Lower bounds from smaller clusters, for α μ⁻ e⁻ e⁻

Four point charges move in continuous three-dimensional space, with H = Σ pᵢ²/2mᵢ + Σᵢ<ⱼ qᵢqⱼ/rᵢⱼ and ħ = 1. Particles 1 to 4 are α, μ⁻, e⁻, e⁻, with charges +2, −1, −1, −1 and masses 7294.3, 206.77, 1, 1 in electron masses, so that energies are in hartree. Only Coulomb forces act, and nothing decays. E is the bottom of the spectrum, at zero total momentum, with identical particles symmetric in space. Labels such as 12 name groups of particles. Bound E by splitting H.

Bounds are rounded outwards (lower ones down, upper ones up). Gaps, and percentages of them, come from the printed numbers.

If H is split into pieces, E is at least the sum of their ground energies. An attraction −g/r with kinetic energy νk²/2, where the momentum k is conjugate to the separation, has the ground energy −g²/(2ν). An isolated pair has ν = 1/mᵢ + 1/mⱼ:
attracting pairs | g | ν | energy alone
12 | 2 | 1/7294.3 + 1/206.77 | −402.1
13, 14 | 2 | 1/7294.3 + 1 | −2.000

Drop the repulsions (23, 24, 34) and divide each particle's kinetic energy equally among its attractions. Rounded down, the pairs get ν₁₂ = 0.004881; ν₁₃ = ν₁₄ = 1.000, so E ≥ −½[4/0.004881 + 2 × 4/1.000] ≥ −413.8. Better, particle 1 gives all to 12. Then ν₁₂ = 0.004973; ν₁₃ = ν₁₄ = 1, and E ≥ −½[4/0.004973 + 2 × 4/1] ≥ −406.2. Letting each k mix in the other particles' momenta was found to gain under 2%.

A triple can also keep part of a repulsion. Each takes a positive part of the kinetic form, which fixes its three ν (rounded here, with their shares of the isolated values; the rest of each is spent in triples that lack that pair). Its energy is at least inf (hφ)/φ for its Hamiltonian h and any φ > 0 (Barta). Here log φ is a polynomial of 255 terms in compactified distances, and Bernstein expansions verify the infimum. With optimized shares:
123 (and likewise 124): potential −1/r₁₂ − 1.084/r₁₃ + 1/r₂₃, with ν₁₂ = 0.002487 (50%), ν₁₃ = 0.072072 (7.2%), ν₂₃ = 0.074150 (7.4%). Its pair 12 alone would have −201.0, and the triple is above −201.49.
134: potential −0.916/r₁₃ − 0.916/r₁₄ + 1/r₃₄, with ν₁₃ = 0.9279 (93%), ν₁₄ = 0.9279 (93%), ν₃₄ = 1.8418 (92%). Its pair 13 alone would have −0.452, and the triple is above −0.458.
So E ≥ −2 × 201.49 − 0.458 ≥ −403.5.

From above, 200 correlated Gaussians give E ≤ −402.6, in ball arithmetic. Relative to that energy:
pieces | E ≥ | gap | seconds
pairs, equal shares | −413.8 | 2.8% | –
pairs, tuned shares | −406.2 | 0.89% | –
triples | −403.5 | 0.22% | 68
Thus −403.5 ≤ E ≤ −402.6, from the row for triples. Triples close 75% of the gap that pairs leave.

The rest is uncertified. The triples' own trial energies add up to −402.6, so all of their gap could come from bounding them, and not from the splitting. In the Gaussian state the repulsion is 1.37 (23, 24) and 0.313 (34), or 47% of the pairs' gap of 3.6. Each triple's mean in that state exceeds its bound. The last column is the loss, relative to |E|, of the best splitting without that triple and its copies.
triple | mean | excess, over all copies | loss without it
123 (×2) | −201.11 | 0.76 | 0.61%
134 | −0.451 | 0.007 | under 0.5%

The relaxations' optimal ⟨1/r⟩, beside the Gaussian state's:
pairs | coupling | triples' optimum | Gaussians
12 | −2 | 400 | 402
13, 14 | −2 | not resolved | 0.684
23, 24 | +1 | not resolved | 0.684
34 | +1 | not resolved | 0.313